The best order of 7 unequal ions in a linear harmonic trap

7 classical particles move on the x axis: 2 of kind A (charge q = 1, trap energy 0.5x²), 4 of kind B (charge q = 4, trap energy 2x²) and 1 of kind C (charge q = 6, trap energy 3x²). A pair at distance r adds qq′/r. Find the order in the ground state, and enclose its energy E₀.

Bounds, including the cost of other orders, are rounded outwards (lower ones down, upper ones up), and the closest rival's energy down and its slack up. Percentages come from the printed bounds.

Clusters first. Write each trap energy as kx²/2. The k total 24, so Lagrange's identity bounds the trap energy below by Σ_pairs kk′r²/48, and each pair can be minimized alone.
pair | number | energy | best r | minimum
AA | 1 | (1/48)r² + 1/r | 2.884 | 0.5200
AB | 8 | (1/12)r² + 4/r | 2.884 | 2.0801
AC | 2 | (1/8)r² + 6/r | 2.884 | 3.1201
BB | 6 | (1/3)r² + 16/r | 2.884 | 8.3203
BC | 4 | (1/2)r² + 24/r | 2.884 | 12.4805
So E₀ ≥ 123.24. The sum of a triple's three such pair energies has the minimum (certified as below) ABA 4.959 (×4), ACA 7.058 (×1), ABB 13.370 (×12), ACB 18.682 (×8), BBB 27.850 (×4), BCB 36.690 (×6). Each pair lies in 5 triples, and dividing the total by 5 gives E₀ ≥ 133.66. The 35 clusters of 4, divided by 10, give 142.42. The 21 clusters of 5, divided by 10, give 149.60.

In a fixed order each pair energy is convex in x′ − x, so it lies above its tangent at trial positions, a constant force qq′/r². The particles then decouple. With G the net force on one from the others, minimizing kx²/2 − Gx gives E ≥ E_trial − Σ (kx − G)²/(2k) for that whole order. Take ABBCBBA at −3.96, −2.74, −1.41, 0, 1.41, 2.74, 3.96. For each later particle, a row gives the distance, the pair energy and the force on that particle.
A₁ | 1.22, 3.279, 2.687 | 2.55, 1.569, 0.615 | 3.96, 1.515, 0.383 | 5.37, 0.745, 0.139 | 6.7, 0.597, 0.089 | 7.92, 0.126, 0.016
B₂ | 1.33, 12.03, 9.045 | 2.74, 8.759, 3.197 | 4.15, 3.855, 0.929 | 5.48, 2.92, 0.533 | 6.7, 0.597, 0.089
B₃ | 1.41, 17.021, 12.072 | 2.82, 5.674, 2.012 | 4.15, 3.855, 0.929 | 5.37, 0.745, 0.139
C₄ | 1.41, 17.021, 12.072 | 2.74, 8.759, 3.197 | 3.96, 1.515, 0.383
B₅ | 1.33, 12.03, 9.045 | 2.55, 1.569, 0.615
B₆ | 1.22, 3.279, 2.687
particle | G | kx | slack
A₁ | −3.929 | −3.96 | 0.00048
B₂ | −11.106 | −10.96 | 0.0027
B₃ | −5.492 | −5.64 | 0.0027
C₄ | 0 | 0 | 0
B₅ | 5.492 | 5.64 | 0.0027
B₆ | 11.106 | 10.96 | 0.0027
A₇ | 3.929 | 3.96 | 0.00048
The rows' pair energies sum to 7.831 + 28.161 + 27.295 + 27.295 + 13.599 + 3.279, and the trap adds 53.664. The minimum for ABBCBBA is therefore in [161.112, 161.125].

trial for ABBCBBA | lower | upper | gap/E₀
equal spacing 1.3 from −3.9, matched to the equilibrium | 159.0 | 161.7 | 1.7%
equilibrium rounded to 0.1 | 160.64 | 161.20 | 0.35%
equilibrium rounded to 0.01 | 161.112 | 161.125 | 0.0081%
equilibrium rounded to 0.001 | 161.123531 | 161.123621 | 5.6×10⁻⁵%
Measured from the final upper bound, the cluster bounds leave 24%, 17%, 12% and 7.2%.

The closest rival, ABBBCBA, taken at −3.97, −2.76, −1.44, −0.23, 1.16, 2.7, 3.93, has the unbalanced forces −0.007, −0.098, 0.017, 0.117, −0.1, 0.1, −0.029, so it can't go below its energy less its slack, 161.410 − 0.006 = 161.404. Certifying all 54 orders (up to reflection) at their equilibria, in interval arithmetic, took 0.1 s. The table has the lowest 14 and the highest two.
rank | order | spacings | E, at least
1 | ABBCBBA | 1.21, 1.34, 1.41, 1.41, 1.34, 1.21 | 161.123611
2 | ABBBCBA | 1.21, 1.32, 1.21, 1.39, 1.54, 1.22 | 161.410
3 | AABBCBB | 0.73, 1.02, 1.28, 1.39, 1.43, 1.41 | 161.665
4 | AABCBBB | 0.73, 1.03, 1.48, 1.38, 1.23, 1.40 | 161.783
5 | ABBCBAB | 1.21, 1.34, 1.40, 1.39, 0.88, 0.94 | 162.122
6 | AABBBCB | 0.73, 1.02, 1.27, 1.20, 1.40, 1.63 | 162.12
7 | ABABCBB | 1.20, 0.89, 0.85, 1.38, 1.43, 1.41 | 162.28
8 | ABACBBB | 1.21, 0.91, 1.02, 1.38, 1.23, 1.40 | 162.30
9 | ABBBCAB | 1.21, 1.32, 1.21, 1.38, 1.06, 0.97 | 162.31
10 | ABBBBCA | 1.21, 1.32, 1.20, 1.19, 1.46, 1.44 | 162.36
11 | ABBCABB | 1.21, 1.33, 1.40, 0.97, 0.84, 1.39 | 162.37
12 | ABCBBAB | 1.22, 1.54, 1.38, 1.20, 0.88, 0.94 | 162.42
13 | ABBACBB | 1.21, 1.32, 0.82, 0.96, 1.42, 1.41 | 162.44
14 | AACBBBB | 0.75, 1.23, 1.43, 1.19, 1.22, 1.39 | 162.46
53 | BBAABBC | 1.36, 0.77, 0.46, 0.75, 1.17, 1.50 | 165.98
54 | BBBAABC | 1.38, 1.19, 0.75, 0.45, 0.76, 1.48 | 166.07
The first equilibrium's energy is at most 161.123612. So 161.123611 ≤ E₀ ≤ 161.123612, and the ground state is ABBCBBA. Any inequivalent order costs at least 0.28 more, about 0.17% of E₀.